Low levels of an ion with a frozen exponential core, bounded by tangent power laws

In the continuum in three dimensions, H = −½∇² + V(r) in atomic units, with V(r) = −6/r − 2(1/r + 6)e^(−12r). A level (n,ℓ) has n radial nodes and angular momentum ℓ. Bound (0,0), (0,1), (1,0), (0,2), (0,3), (2,0), (1,2), (1,3) and (3,0), with errors relative to each level's binding energy.

Bounds are rounded outwards (lower ones down, upper ones up). Errors and gaps come from the printed numbers.

Here V′ = 6/r² + (2/r² + 24/r + 144)e^(−12r) is positive, and V″ = −12/r³ − 4(1 + 12r + 72r² + 432r³)e^(−12r)/r³. If V is a convex function of h(r), each tangent c + a h lies below V and bounds every level from below, by min–max. Concavity gives upper bounds. Any contact radius t is valid. The tables round the best t, and give the tangent's a and c, the level in the potential a h, and the bound that results. Errors are measured from the middle of the node count's intervals, in the last table.

For h = −1/r, rV″ + 2V′ = −1728r e^(−12r) is negative, so V is concave in h. Then a = 6 + (2 + 24t + 144t²)e^(−12t) and c = (12 + 144t)e^(−12t). The Coulomb levels give E ≤ c − 0.5a²/N², with N = n + ℓ + 1. This is best where t³V′ = 6t + 2t(1 + 12t + 72t²)e^(−12t) equals N².
level | N | t | a | c | level of a h | upper | error
(0,0) | 1 | 0.132 | 7.575 | 6.36 | −28.69 | −22.3 | 5.4%
(0,1) | 2 | 0.66 | 6.02928 | 0.0389 | −4.5440 | −4.505 | 1.9%
(1,0) | 2 | 0.66 | 6.029 | 0.039 | −4.544 | −4.50 | 10%
(0,2) | 3 | 1.5 | 6.000006 | 0.000003 | −2.000004 | −2.0000 | 0.054%
(0,3) | 4 | 2.7 | 6.00000000 | 3×10⁻¹² | −1.12500000 | −1.1249999 | 0.00072%
(2,0) | 3 | 1.5 | 6.000 | 3×10⁻⁶ | −2.000 | −1.99 | 7.2%
(1,2) | 4 | 2.7 | 6.000000 | 3×10⁻¹² | −1.125000 | −1.12499 | 0.055%
(1,3) | 5 | 4.2 | 6.0000000 | 8×10⁻²⁰ | −0.72000000 | −0.7199999 | 0.00094%
(3,0) | 4 | 2.7 | 6.0000 | 3×10⁻¹² | −1.1250 | −1.124 | 5.2%

For h = −1/r^(3/2), rV″ + 5V′/2 = 3/r² + (1/r² + 12/r + 72 − 1728r)e^(−12r) is positive, so V is convex in h. Then a = 4√t + 4√t (1 + 12t + 72t²)e^(−12t)/3 and c = (−2/(3t) + 4 + 96t)e^(−12t) − 2/t. By scaling, E ≥ c + 0.5ε(2a)⁴, where ε is a node-count bound for −∇² − 1/r^(3/2).
level | ε | t | a | c | level of a h | lower | error
(0,0) | −0.29863 | 0.091 | 1.5695 | −20.16 | −14.50 | −34.7 | 47%
(0,1) | −0.0026538 | 0.56 | 3.030 | −3.503 | −1.789 | −5.30 | 15%
(1,0) | −0.011156 | 0.32 | 2.4607 | −5.549 | −3.272 | −8.83 | 76%
(0,2) | −0.00019705 | 1.35 | 4.6476 | −1.481 | −0.735 | −2.22 | 11%
(0,3) | −0.000032362 | 2.5 | 6.3246 | −0.8000 | −0.4142 | −1.215 | 8.0%
(2,0) | −0.0014003 | 0.7 | 3.358 | −2.841 | −1.424 | −4.27 | 99%
(1,2) | −0.000055882 | 2.1 | 5.797 | −0.952 | −0.505 | −1.46 | 30%
(1,3) | −0.000012278 | 3.4 | 7.376 | −0.5882 | −0.2907 | −0.879 | 22%
(3,0) | −0.00030303 | 1.17 | 4.327 | −1.709 | −0.850 | −2.56 | 116%

From below, V ≥ −8/r gives E ≥ −32/N²: −32.0 for (0,0), −8.00 for (0,1), −8.00 for (1,0), −3.56 for (0,2), −2.00 for (0,3), −3.56 for (2,0), −2.00 for (1,2), −1.280 for (1,3) and −2.00 for (3,0).

A validated node count gives the true levels. They are shown with the gap between the best bounds above, the uncertified mean radius, and the local power 1 + rV″/V′ there:
level | E between | envelope gap | ⟨r⟩ | power
(0,0) | −23.59 and −23.58 | 41% | 0.202 | −1.18
(0,1) | −4.5945 and −4.5944 | 17% | 0.810 | −1.01
(1,0) | −5.016 and −5.015 | 70% | 0.901 | −1.00
(0,2) | −2.00108 and −2.00107 | 11% | 1.75 | −1.00
(0,3) | −1.125009 and −1.125007 | 8.0% | 3.00 | −1.00
(2,0) | −2.146 and −2.145 | 73% | 2.10 | −1.00
(1,2) | −1.125608 and −1.125607 | 30% | 3.50 | −1.00
(1,3) | −0.7200067 and −0.7200066 | 22% | 5.25 | −1.00
(3,0) | −1.1851 and −1.1850 | 74% | 3.80 | −1.00

Of the eight steps between these levels in order of energy, the envelopes prove (0,0) < (1,0), (0,1) < (2,0) and (0,3) < (1,3). Concavity in −1/r itself (Baumgartner–Grosse–Martin) puts (1,0) below (0,1) and (1,2) below (0,3), in fact by 0.42 and 0.00060.